Random isotopes in a harmonic breathing pyrochlore lattice: the zero-point energy

Atoms of mass 1 on the infinite breathing pyrochlore lattice (up and down tetrahedra share corners) have one displacement x each. A site has 3 up bonds and 3 down bonds. A bond costs ½K(x_i − x_j)², with K = 4 (up) and 1 (down). Independently, with probability 1/2, each atom has its mass multiplied by 2.
Bound the quantum ground-state energy per atom, e, with ħ = 1.

Bounds and ranges, including those in percent, are rounded outwards (lower ends down, upper ends up). Gaps and other percentages come from the printed bounds.

Let ξ = 1 or 1/2 be the factor on an atom's inverse mass, so that ξ_k = ⟨ξᵏ⟩ = 3/4, 5/8, 9/16, 17/32. With D the force-constant matrix in mass-weighted coordinates, e = ½ tr √D per atom. This is 1.84266 to 1.84270 if every ξ = 1, and 1.30296 to 1.30299 if every ξ = 1/2. It is jointly concave in the ξ's and, as a trace norm, jointly convex in their square roots. By Jensen's inequality, the uniform crystal with ξ = 3/4 gives e ≤ 1.5959, and that with ξ = 0.7285 ≤ ⟨√ξ⟩² gives e ≥ 1.5727. The latter is also the energy of two pure domains, up to rounding.

At most μ₀ = 1 mode per atom can have ω > 0. The moments μ_k = tr Dᵏ per atom are sums over closed walks on the atoms. Staying has the weight 15/m, and stepping along a bond −K/m. Using one atom j times brings a factor ξ_j:
μ₁ = 15ξ₁ = 45/4
μ₂ = 225ξ₂ + 51ξ₁² = 2709/16
μ₃ = 3375ξ₃ + 2295ξ₁ξ₂ − 390ξ₁³ = 44955/16
μ₄ = 50625ξ₄ + 45900ξ₁ξ₃ + 23721ξ₂² − 19740ξ₁²ξ₂ + 1542ξ₁⁴ = 6281301/128

Now 2e sums ω over the modes, and μ_k sums ω²ᵏ. By Hölder's inequality, e ≤ ½√(μ₀μ₁) ≤ 1.6771 and e ≥ ½√(μ₁³/μ₂) ≥ 1.4499. Polynomials that are nonnegative for ω ≥ 0 and have no odd power beyond ω, summed over the modes, do better:
(ω − 2)²(ω − 4)²(ω² + 12ω + 44) = ω⁶ − 48ω⁴ + 1200ω² − 3456ω + 2816 ≥ 0, so 6912e ≤ 2816μ₀ + 1200μ₁ − 48μ₂ + μ₃, or e ≤ 1.5913.
ω(ω − 3)²(ω − 4)²(61ω³ + 854ω² + 4309ω + 8232) = 61ω⁸ − 3194ω⁶ + 64621ω⁴ − 762480ω² + 1185408ω ≥ 0, so 2370816e ≥ 762480μ₁ − 64621μ₂ + 3194μ₃ − 61μ₄, or e ≥ 1.5258.

Such polynomials with n double roots need the moments up to μ_2n, and the best roots are Gauss nodes. The moments are exact, from an expansion in the fluctuations of ξ with the listed number of terms.
n | μ_2n/μ_(2n−1) | terms | e ≥ | e ≤ | gap/upper bound | seconds from n − 1 to n
2 | 17.5 | 368 | 1.531 | 1.591 | 3.8% | 0.004
3 | 18.4 | 3020 | 1.5597 | 1.5769 | 1.1% | 0.008
4 | 18.9 | 23540 | 1.5706 | 1.5755 | 0.31% | 0.06
5 | 19.1 | 179944 | 1.57195 | 1.57493 | 0.19% | 0.6
6 | 19.3 | 1359164 | 1.57312 | 1.57458 | 0.093% | 5
In all, 1.57312 ≤ e ≤ 1.57458.

The random mixture lies 0.01% to 0.12% above two pure domains, so zero-point motion strictly favours demixing. At other probabilities, with n = 5 or the domains for the lower bound:
probability | μ₁ | μ₂ | e ≥ | e ≤ | excess over domains
0.1 | 14.25 | 254.1525 | 1.78869 (domains) | 1.78957 | at most 0.050%
0.25 | 13.125 | 221.86 | 1.70773 (domains) | 1.70936 | at most 0.096%
0.75 | 9.375 | 118.36 | 1.43788 (domains) | 1.43962 | at most 0.13%
0.9 | 8.25 | 88.5525 | 1.35693 (domains) | 1.35809 | at most 0.086%